The hyperfine ground state of a quantum dot with 146 nuclei

A spin 1/2, S₁, has H = Σ A S₁·I (model values, MHz) with 4 × ⁷¹Ga (I = 3/2, A = 20), 6 × ²⁷Al (I = 5/2, A = 8), 12 × ⁷¹Ga (I = 3/2, A = 5), 24 × ⁷⁵As (I = 3/2, A = 4), 50 × ²⁷Al (I = 5/2, A = 2) and 50 × ¹¹⁵In (I = 9/2, A = 1). Bound the lowest energy E₀.

Bounds are rounded outwards (lower ones down, upper ones up), term by term in the sums for δ and for the coupled state. Errors come from the printed bounds.

E₀ is at least the sum of the minima of H's parts, and for spins a ≤ b a dot product lies between −a(b+1) and ab. Nucleus by nucleus, E₀ ≥ −4×20×(1/2)×(3/2 + 1) − 6×8×(1/2)×(5/2 + 1) − 12×5×(1/2)×(3/2 + 1) − 24×4×(1/2)×(3/2 + 1) − 50×2×(1/2)×(5/2 + 1) − 50×1×(1/2)×(9/2 + 1) = −691.5.

Call the groups' total spins S₂ to S₇. A star of bonds has no sign problem, so by Perron–Frobenius the ground state has each at its largest size, K = 4×3/2 = 6 for S₂, 6×5/2 = 15 for S₃, 12×3/2 = 18 for S₄, 24×3/2 = 36 for S₅, 50×5/2 = 125 for S₆ and 50×9/2 = 225 for S₇. Lieb–Mattis gives its total spin, S = |6 + 15 + 18 + 36 + 125 + 225 − 1/2| = 849/2. The collinear state gives E₀ ≤ −(1/2)×(20×6 + 8×15 + 5×18 + 4×36 + 2×125 + 1×225) = −474.5, and group by group E₀ ≥ −20×(1/2)×(6 + 1) − 8×(1/2)×(15 + 1) − 5×(1/2)×(18 + 1) − 4×(1/2)×(36 + 1) − 2×(1/2)×(125 + 1) − 1×(1/2)×(225 + 1) = −494.5.

Slice the couplings into nested layers, each with one coupling to a sum of spins S(…):
  12 S₁·S₂ ≥ −12×(1/2)×(6 + 1) = −42
  3 S₁·S(2,3) ≥ −3×(1/2)×(21 + 1) = −33
  S₁·S(2,3,4) ≥ −1×(1/2)×(39 + 1) = −20
  2 S₁·S(2,3,4,5) ≥ −2×(1/2)×(75 + 1) = −76
  S₁·S(2…6) ≥ −1×(1/2)×(200 + 1) = −100.5
  S₁·S(2…7) ≥ −1×(1/2)×(425 + 1) = −213
So E₀ ≥ −484.5.

For spin 1/2 and A > 0 the ground state has every group up and the central spin down, mixed with single flip-flops. Its energy is −ΣAK/2 − δ, where the secular equation reads δ = Σ A²K/(2ΣAK + 2δ − A). Here 2ΣAK = 1898 and A²K = 20²×6 = 2400, 8²×15 = 960, 5²×18 = 450, 4²×36 = 576, 2²×125 = 500, 1²×225 = 225. The right side falls with δ, so upper and lower bounds alternate, starting from half the largest A:
  δ ≤ 10 gives δ ≥ 2400/1898 + 960/1910 + 450/1913 + 576/1914 + 500/1916 + 225/1917 ≥ 1.264 + 0.502 + 0.235 + 0.3 + 0.26 + 0.117 = 2.678
  δ ≥ 2.678 gives δ ≤ 2400/1883.356 + 960/1895.356 + 450/1898.356 + 576/1899.356 + 500/1901.356 + 225/1902.356 ≤ 1.275 + 0.507 + 0.238 + 0.304 + 0.263 + 0.119 = 2.706
  δ ≤ 2.706 gives δ ≥ 2400/1883.412 + 960/1895.412 + 450/1898.412 + 576/1899.412 + 500/1901.412 + 225/1902.412 ≥ 1.2742 + 0.5064 + 0.237 + 0.3032 + 0.2629 + 0.1182 = 2.7019
  δ ≥ 2.7019 gives δ ≤ 2400/1883.4038 + 960/1895.4038 + 450/1898.4038 + 576/1899.4038 + 500/1901.4038 + 225/1902.4038 ≤ 1.2743 + 0.5065 + 0.2371 + 0.3033 + 0.263 + 0.1183 = 2.7025
So E₀ ≥ −(1898/4 + 2.7025) = −477.2025, and E₀ ≤ −477.2019.

From above, couple spins of sizes a and b to c (a ⊗ b → c), step by step. In a coupled state Sᵢ acts as gᵢS(X) (projection theorem), with g = 1 at first. Joining X to Y adds the energy G times the product S(X)·S(Y), where G = Σ A gᵢgⱼ over the bonds between them:
  Align S(2…6) to 200: g = 3/100 for spin 6, 3/40 for spin 15, 9/100 for spin 18, 9/50 for spin 36 and 5/8 for spin 125.
  S₁ with S(2…6), 1/2 ⊗ 200 → 399/2: product (39999.75 − 0.75 − 40200)/2 = −100.5, G = 20×(3/100) + 8×(3/40) + 5×(9/100) + 4×(9/50) + 2×(5/8) = 3.62, energy −363.81; g scales by (0.75 − 100.5)/39999.75 = −1/401 and 402/401.
  S(1…6) with S₇, 399/2 ⊗ 225 → 849/2: product (180624.75 − 39999.75 − 50850)/2 = 44887.5, G = 1×(−1/401) = −1/401, energy < −111.93.
So E₀ ≤ −363.81 − 111.93 = −475.74, with S = 849/2.

Diagonalizing 7 states certifies −477.2024 ≤ E₀ ≤ −477.2023 MHz. Measured from the upper end, and relative to the 2.7023 that it gains below the collinear state, the errors are 7930% for nuclei, 640% for groups, 270% for layers, <0.01% for δ's lower bound on E₀ and 54% for the coupled state. At total Sᶻ = 849/2, ⟨Sᶻ⟩ ≈ −0.497 for S₁, 5.999 for S₂, 14.999 for S₃, 18.000 for S₄, 36.000 for S₅, 125.000 for S₆ and 225.000 for S₇, which add up to it apart from rounding.